The 3sσ level of He⁺ beside an antiproton at R = 12 bohr

An electron in ℝ³ has H = −½Δ − 2/r_A + 1/r_B in atomic units, with A and B fixed 12 apart. In ξ = (r_A+r_B)/12 and η = (r_B−r_A)/12, 3sσ has axial angular momentum m = 0, 2 nodes in ξ and no node in η. We enclose the 3sσ eigenvalue E.

Bounds are rounded outwards (lower ones down, upper ones up). Gaps and percentages come from the printed numbers, unless stated otherwise.

At R = 0 the level is the 3s state of charge 1, at −1/18. At large R, 3sσ becomes A's n = 3 parabolic state with n₁ = 2, n₂ = 0, at −2/9. The multipole series −2/9 + 1/R − 9/(2R²) + 18/R³ estimates −0.1597, without proof.

With E = −(1/72)p², 2r_Ar_B(H−E) splits into
X = −∂(ξ²−1)∂ + p²(ξ²−1) − 12ξ on ξ > 1 and Y = −∂(1−η²)∂ + p²(1−η²) − 36η on |η| < 1.
Let α be X's third eigenvalue, and β Y's lowest. Both grow with p, and they cancel at the p of 3sσ. So any p and λ with α ≥ λ ≥ −β prove E ≥ −(1/72)p², and the reverse inequalities prove the reverse.

For a lower bound take p = 3.43 and λ = 25.85, and put ν = 12/2p = 600/343 and x = 6.86(ξ−1). Expand in Laguerre functions, f = e^(−x/2) Σ cₖLₖ(x). X is the diagonal 13.72(k+1/2) − ν(ν−1) − 12, plus D†D with D = x d/dx + x/2 − 257/343. D†D is a sum of squares that link neighbouring k. Dropping the squares that reach k ≥ 5 can only lower X − 25.85. It leaves a diagonal tail ≥ 36.2 and this form, exact in the proof and rounded here:
−32.30c₀² − 18.58c₁² − 4.861c₂² + 8.859c₃² + 22.58c₄² + (0.7493c₀ + c₁)² + (−0.2507c₁ + 2c₂)² + (−1.251c₂ + 3c₃)² + (−2.251c₃ + 4c₄)².
Gaussian elimination, here and below on the exact form, gives the pivots −31.7 (c₀), −17.5 (c₁), 0.718 (c₂), 3.32 (c₃), 14.1 (c₄). Each negative one counts an eigenvalue under λ, and with 2 negative pivots, α ≥ 25.85.

On series Σ (2l+1)uₗPₗ(η) of Legendre polynomials, Y + 25.85 has the form Σ [(2l+1)(l²+l−10.15)uₗ² + 36(l+1)(uₗ−uₗ₊₁)² + 11.7649(l+1)(l+2)(uₗ−uₗ₊₂)²/(2l+3)]. Dropping the squares that reach l ≥ 8 leaves a tail ≥ 61.85 and this symmetric 8×8 band matrix:
l | diagonal | to l+1 | to l+2 | pivot
0 | 33.69 | −36 | −7.843 | 33.7
1 | 97.67 | −72 | −14.12 | 59.2
2 | 187.3 | −108 | −20.17 | 76.3
3 | 305.2 | −144 | −26.14 | 89.9
4 | 464.9 | −180 | −32.09 | 109
5 | 678.5 | −216 | −38.01 | 177
6 | 914.1 | −252 | – | 448
7 | 977.8 | – | – | 751
With no negative pivot, β ≥ −25.85 and E ≥ −(1/72)(3.43)² ≥ −0.1635.

For an upper bound keep every square, but set the coefficients with k ≥ 5 or l ≥ 8 to zero, which can only raise α and β. At p = 3.41, λ = 25.7 and ν = 600/341, X − 25.7 gives
−32.22c₀² − 18.58c₁² − 4.936c₂² + 8.704c₃² + 22.34c₄² + (0.7595c₀ + c₁)² + (−0.2405c₁ + 2c₂)² + (−1.240c₂ + 3c₃)² + (−2.240c₃ + 4c₄)² + (−3.240c₄)²,
with pivots −31.6 (c₀), −17.5 (c₁), 0.616 (c₂), 0.225 (c₃), −308 (c₄), so α < 25.7. Y + 25.7 gives Σ [(2l+1)(l²+l−10.3)uₗ² + 36(l+1)(uₗ−uₗ₊₁)² + 11.6281(l+1)(l+2)(uₗ−uₗ₊₂)²/(2l+3)], which is about −10 at (u₀, u₁, u₂, u₃, u₄, u₅, u₆, u₇) = (17, 14, 9, 5, 2, 1, 0, 0). So β < −25.7 and E < −0.1615.

Keeping N Laguerre and L Legendre terms, and tuning p, gives these bounds on E. The spreads are the distances between the two bounds on α, and on β, at the true p.
N | L | α spread | β spread | lower | upper | gap/(−E) | time
0 | 0 | – | – | −0.325 | none | – | 5 ms
4 | 2 | 0.2 | 21 | −0.242 | −0.098 | 89% | 6 ms
4 | 4 | 0.2 | 5 | −0.193 | −0.153 | 25% | 5 ms
4 | 6 | 0.2 | 0.3 | −0.1656 | −0.1619 | 2.3% | 7 ms
5 | 8 | 0.01 | 0.005 | −0.16277 | −0.16262 | 0.092% | 7 ms
6 | 10 | 0.001 | 3×10⁻⁵ | −0.1626669 | −0.1626582 | 0.0053% | 7 ms
8 | 10 | 1×10⁻⁵ | 3×10⁻⁵ | −0.16266093 | −0.16266062 | 0.00019% | 8 ms
10 | 12 | 2×10⁻⁷ | 8×10⁻⁸ | −0.1626606651 | −0.1626606634 | 1.0×10⁻⁶% | 8 ms
The first row, with no squares, solves 10p + 6/p − 36/p² = 48. With long cuts but one whole group of squares omitted, the bound is −0.203 without D†D (25% too low), −0.195 without 36(1−η) (20% too low) and −0.181 without p²(1−η²) (11% too low). The estimate −0.1597 was 1.8% too high.

Uncertified, the eigenfunctions of X and Y for 3sσ have ⟨ξ⟩ = 1.598, ⟨ξ²⟩ = 2.786, ⟨η⟩ = 0.905 and ⟨η²⟩ = 0.827. So ⟨1/r_A⟩ = (1/6)(1.598 + 0.905)/(2.786 − 0.827) = 0.213, ⟨1/r_B⟩ = (1/6)(1.598 − 0.905)/(2.786 − 0.827) = 0.0590. Their unrounded values give ⟨−½Δ⟩ = 0.204 and, by the virial theorem, dE/dR = −0.0035.

Changing the number of ξ nodes from 2, cuts that reach a gap of 0.01% before rounding give:
level | ξ, η nodes | p | N | L | E
1sσ | 0, 0 | 12 | 2 | 14 | [−1.9168, −1.9166]
2sσ | 1, 0 | 5.5 | 4 | 10 | [−0.42642, −0.42639]
3sσ | 2, 0 | 3.4 | 6 | 9 | [−0.16267, −0.16265]
4sσ | 3, 0 | 2.4 | 9 | 8 | [−0.078635, −0.078628]
5sσ | 4, 0 | 1.8 | 11 | 8 | [−0.044108, −0.044102]
Written as −1/(2(n−δ)²), their midpoints have the quantum defects δ ≈ 0.489, 0.917, 1.247, 1.478 and 1.633.